Order of two Bloch levels at A in a hexagonal lattice with space group P6̄2m

A particle in the infinite continuum has H = −∇² + V, with

V = −0.6 C₁ + 0.4 C₂ + 0.2 C₃
C₁ = cos 2z
C₂ = [cos x + cos y + cos(x − y)] cos z
C₃ = sin(2x − y) − sin(x − 2y) − sin(x + y)

The coordinates are the phases bᵢ·r of the cell's reciprocal basis, so ∇² = ∂x² + ∂x∂y + ∂y² + 0.25∂z², with energies in units of ħ²b₁²/2m. Reciprocal vectors G = (h, j, l) have integer entries, and |G|² = h² + hj + j² + 0.25l².

At Bloch vector k = (0, 0, 1/2), sector A is even under (x, y, z) → (−x, −x + y, z) and (x − y, −y, −z). Sector B is even under (y, x, z), and odd under (x − y, −y, −z). Bound their lowest levels, E_A and E_B, and Δ = E_B − E_A.

Bounds are rounded outwards (lower ones down, upper ones up). Percentages and bounds on Δ come from the printed numbers.

Term by term V ≥ −(0.6×1 + 0.4×3 + 0.2×3) = −2.4, and subdividing the cell proves V ≥ v = −1.81.

Sector A has symmetrized waves of kinetic energy 0.0625, 0.5625, 1.0625, …, of which nine are needed.

function | kinetic energy t | mean square
f₁ = cos(z/2) | 0.0625 | 1/2
f₂ = cos(3z/2) | 0.5625 | 1/2
f₃ = [cos x + cos y + cos(x − y)] cos(z/2) | 1.0625 | 3/4
f₄ = [cos x + cos y + cos(x − y)] cos(3z/2) | 1.5625 | 3/4
f₅ = cos(5z/2) | 1.5625 | 1/2
f₆ = [cos x + cos y + cos(x − y)] cos(5z/2) | 2.5625 | 3/4
f₇ = [sin(2x − y) − sin(x − 2y) − sin(x + y)] cos(z/2) | 3.0625 | 3/4
f₈ = cos(7z/2) | 3.0625 | 1/2
f₉ = [sin(2x − y) − sin(x − 2y) − sin(x + y)] cos(3z/2) | 3.5625 | 3/4

C₁f₁ = (1/2) f₂ + (1/2) f₅
C₂f₁ = (1/2) f₃ + (1/2) f₄
C₃f₁ = f₇
Vf₁ = −0.3 f₂ + 0.2 f₃ + 0.2 f₄ − 0.3 f₅ + 0.2 f₇
C₁f₂ = (1/2) f₁ + (1/2) f₈
C₂f₂ = (1/2) f₃ + (1/2) f₆
C₃f₂ = f₉
Vf₂ = −0.3 f₁ + 0.2 f₃ + 0.2 f₆ − 0.3 f₈ + 0.2 f₉

So f₁ has energy θ = 0.0625, and squared couplings (after normalization) w₂ = 0.3² = 0.09, w₃ = 0.2²×(3/2) = 0.06, w₄ = 0.2²×(3/2) = 0.06, w₅ = 0.3² = 0.09 and w₇ = 0.2²×(3/2) = 0.06. Orthogonal to f₁ and f₂, H ≥ t + v ≥ 1.0625 − 1.81 = −0.7475. So E = −0.93 is a lower bound if the Schur complement of H − E on f₁ and f₂ is nonnegative. Each other function lowers that by at most the product of its couplings over t + v − E, which leaves 1/2 × [[a, b], [b, c]], with
a = 0.9925 − 0.06/0.1825 − 0.15/0.6825 − 0.06/2.1825 ≥ 0.416
c = 1.4925 − 0.06/0.1825 − 0.06/1.6825 − 0.09/2.1825 − 0.06/2.6825 ≥ 1.064
|b| = |−0.3 − 0.06/0.1825| ≤ 0.629
As a > 0 and ac ≥ b², E_A ≥ −0.93. From above, f₁ + u f₂ has energy (0.0625 − 0.6 u + 0.5625 u²)/(1 + u²), and u = 0.47 gives E_A ≤ −0.07.

Sector B starts at t = 0.0625, 0.5625, 1.0625, …, of which nine are needed.

function | t | mean square
g₁ = sin(z/2) | 0.0625 | 1/2
g₂ = sin(3z/2) | 0.5625 | 1/2
g₃ = [cos x + cos y + cos(x − y)] sin(z/2) | 1.0625 | 3/4
g₄ = [cos x + cos y + cos(x − y)] sin(3z/2) | 1.5625 | 3/4
g₅ = sin(5z/2) | 1.5625 | 1/2
g₆ = [cos x + cos y + cos(x − y)] sin(5z/2) | 2.5625 | 3/4
g₇ = [sin(2x − y) − sin(x − 2y) − sin(x + y)] sin(z/2) | 3.0625 | 3/4
g₈ = sin(7z/2) | 3.0625 | 1/2
g₉ = [sin(2x − y) − sin(x − 2y) − sin(x + y)] sin(3z/2) | 3.5625 | 3/4

C₁g₁ = −(1/2) g₂ + (1/2) g₅
C₂g₁ = −(1/2) g₃ + (1/2) g₄
C₃g₁ = g₇
Vg₁ = 0.3 g₂ − 0.2 g₃ + 0.2 g₄ − 0.3 g₅ + 0.2 g₇
C₁g₂ = −(1/2) g₁ + (1/2) g₈
C₂g₂ = (1/2) g₃ + (1/2) g₆
C₃g₂ = g₉
Vg₂ = 0.3 g₁ + 0.2 g₃ + 0.2 g₆ − 0.3 g₈ + 0.2 g₉

Here θ = 0.0625, and w₂ = 0.3² = 0.09, w₃ = 0.2²×(3/2) = 0.06, w₄ = 0.2²×(3/2) = 0.06, w₅ = 0.3² = 0.09 and w₇ = 0.2²×(3/2) = 0.06. Keeping g₁ and g₂, with E = −0.93 below 1.0625 − 1.81:
a = 0.9925 − 0.06/0.1825 − 0.15/0.6825 − 0.06/2.1825 ≥ 0.416
c = 1.4925 − 0.06/0.1825 − 0.06/1.6825 − 0.09/2.1825 − 0.06/2.6825 ≥ 1.064
|b| = |0.3 + 0.06/0.1825| ≤ 0.629
As a > 0 and ac ≥ b², E_B ≥ −0.93. From above, g₁ + u g₂ has energy (0.0625 + 0.6 u + 0.5625 u²)/(1 + u²), and u = −0.47 gives E_B ≤ −0.07.

So far −0.86 ≤ Δ ≤ 0.86, which leaves the order open. Now let P project on a sector's n functions of least kinetic energy, listed above or not. Ritz's upper bound ignores the rest. Schur's lower bound keeps the couplings to them, but lowers V to −1.81 among them. Aronszajn's lowers W = V + 1.81 ≥ 0 to WP(PWP)⁻¹PW, and also bounds the second level, which Temple's inequality needs.

sector | n | Ritz (upper) | Schur | Aronszajn | Temple | (upper − best lower)/splitting | time
A | 1 | 0.07 | −1.33 | −1.27 | no bound | 1458% | 4 ms
A | 3 | −0.15 | −0.60 | −0.54 | no bound | 424% | 3 ms
A | 9 | −0.261 | −0.277 | −0.276 | −0.307 | 16% | 3 ms
A | 21 | −0.26893 | −0.26964 | −0.26963 | −0.27401 | 0.76% | 5 ms
A | 48 | −0.2694810 | −0.2694839 | −0.2694839 | −0.2695220 | 0.0032% | 7 ms
A | 106 | −0.26948351 | −0.26948352 | −0.26948352 | −0.26948354 | 1.1×10⁻⁵% | 19 ms
B | 1 | 0.07 | −1.33 | −1.27 | no bound | 1458% | 4 ms
B | 3 | −0.18 | −0.73 | −0.60 | no bound | 457% | 4 ms
B | 9 | −0.346 | −0.372 | −0.368 | −0.418 | 24% | 4 ms
B | 21 | −0.3603 | −0.3617 | −0.3617 | −0.3687 | 1.5% | 5 ms
B | 48 | −0.3614030 | −0.3614089 | −0.3614088 | −0.3614794 | 0.0063% | 8 ms
B | 106 | −0.36140821 | −0.36140822 | −0.36140822 | −0.36140827 | 1.1×10⁻⁵% | 21 ms

Hence −0.09192471 ≤ Δ ≤ −0.09192469, and B is lower. Among all the levels at this k (uncertified), E_A is band 2 and E_B is band 1.

First-order perturbation theory gives Δ = 0, missing the splitting. Second order gives 0.0625 − 0.09/0.5 − 0.06/1 − 0.15/1.5 − 0.06/3 ≈ −0.2975 for A, which is provably too low, by about 30% of |Δ|. For B it gives 0.0625 − 0.09/0.5 − 0.06/1 − 0.15/1.5 − 0.06/3 ≈ −0.2975, which is provably too high, by about 70% of |Δ|.

Against E_A ≈ −0.26948, at n = 9 the Ritz value, −0.26110, is 0.00838 too high and the Schur bound, −0.27603, is 0.00655 too low. The omitted part of the state has mean kinetic energy 4.0 and mean potential −0.1 (uncertified), where the bound assumes −1.81. Giving every omitted function the least of their kinetic energies, 3.5625, makes the Schur bound −0.27955, which multiplies its error by 1.5. Using the floor −2.4 instead makes the Schur bound −0.28143, which multiplies its error by 1.8.